Power iteration with two-sided bounds for hard-core bosons on an open chain of four sites

The bonds ⟨ij⟩ are 1–2, 2–3, 3–4. N bosons, at most one to a site, have H = Σ [V nᵢnⱼ − t(bᵢ†bⱼ + bⱼ†bᵢ)]. Enclose the lowest eigenvalue E₀ for
  (a) N = 2; t = 1; V = −1
  (b) N = 2; t = 1; V = 3

Bounds are rounded outwards (lower ones down, upper ones up). Percentages come from the rounded numbers as printed.

(a) No off-diagonal element is positive, so by Perron–Frobenius some ground state is nonnegative and has every symmetry. Up to the site permutation (1 4)(2 3), the amplitudes (with their weights) are ψ₁ on 1100 (2), ψ₂ on 1010 (2), ψ₃ on 1001 (1), ψ₄ on 0110 (1). The weight w counts the configurations that share an amplitude. H is symmetric for the squared norm Σ wψ², and ⟨H⟩ = Σ wψ(Hψ)/Σ wψ². On the amplitudes, H acts as
  (Hψ)₁ = −ψ₁ − ψ₂
  (Hψ)₂ = −ψ₁ − ψ₃ − ψ₄
  (Hψ)₃ = −2ψ₂
  (Hψ)₄ = −2ψ₂ − ψ₄

For any positive ψ, E₀ lies between the least and the greatest ratio Hψ/ψ (Collatz–Wielandt), taken entry by entry. A well-chosen constant minus H amplifies the ground state. Apply 1 − H repeatedly, removing common factors. Each row gives valid bounds, rounded outwards, with the first entry that sets each, and the best are kept:
ψ | Hψ | least ratio | greatest ratio
(1, 1, 1, 1) | (−2, −3, −2, −3) | −3.0000 (ψ₂) | −2.0000 (ψ₁)
(3, 4, 3, 4) | (−7, −10, −8, −12) | −3.0000 (ψ₄) | −2.3333 (ψ₁)
(10, 14, 11, 16) | (−24, −37, −28, −44) | −2.7500 (ψ₄) | −2.4000 (ψ₁)
(34, 51, 39, 60) | (−85, −133, −102, −162) | −2.7000 (ψ₄) | −2.5000 (ψ₁)
(119, 184, 141, 222) | (−303, −482, −368, −590) | −2.6577 (ψ₄) | −2.5462 (ψ₁)
The last ψ has ⟨H⟩ = −432358/165199 ≤ −2.6171.

Hence −2.6577 ≤ E₀ ≤ −2.6171, a gap of 2.5% of the trial energy's depth below the best unsymmetrized configuration (at −1). Numerically (uncertified) E₀ ≈ −2.6180, so the lower bound has 98% of the slack.

(b) Now
  (Hψ)₁ = 3ψ₁ − ψ₂
  (Hψ)₂ = −ψ₁ − ψ₃ − ψ₄
  (Hψ)₃ = −2ψ₂
  (Hψ)₄ = −2ψ₂ + 3ψ₄

Apply 3 − H repeatedly:
ψ | Hψ | least ratio | greatest ratio
(1, 1, 1, 1) | (2, −3, −2, 1) | −3.0000 (ψ₂) | 2.0000 (ψ₁)
(1, 6, 5, 2) | (−3, −8, −12, −6) | −3.0000 (ψ₁) | −1.3333 (ψ₂)
(6, 26, 27, 12) | (−8, −45, −52, −16) | −1.9260 (ψ₃) | −1.3333 (ψ₁)
(26, 123, 133, 52) | (−45, −211, −246, −90) | −1.8497 (ψ₃) | −1.7154 (ψ₂)
(123, 580, 645, 246) | (−211, −1014, −1160, −422) | −1.7985 (ψ₃) | −1.7154 (ψ₁)
The last ψ has ⟨H⟩ = −2080158/1179599 ≤ −1.7634.

Hence −1.7985 ≤ E₀ ≤ −1.7634, a gap of 2.0% of the trial energy's depth below the best unsymmetrized configuration (at 0). Numerically E₀ ≈ −1.7637, so the lower bound has over 99% of the slack.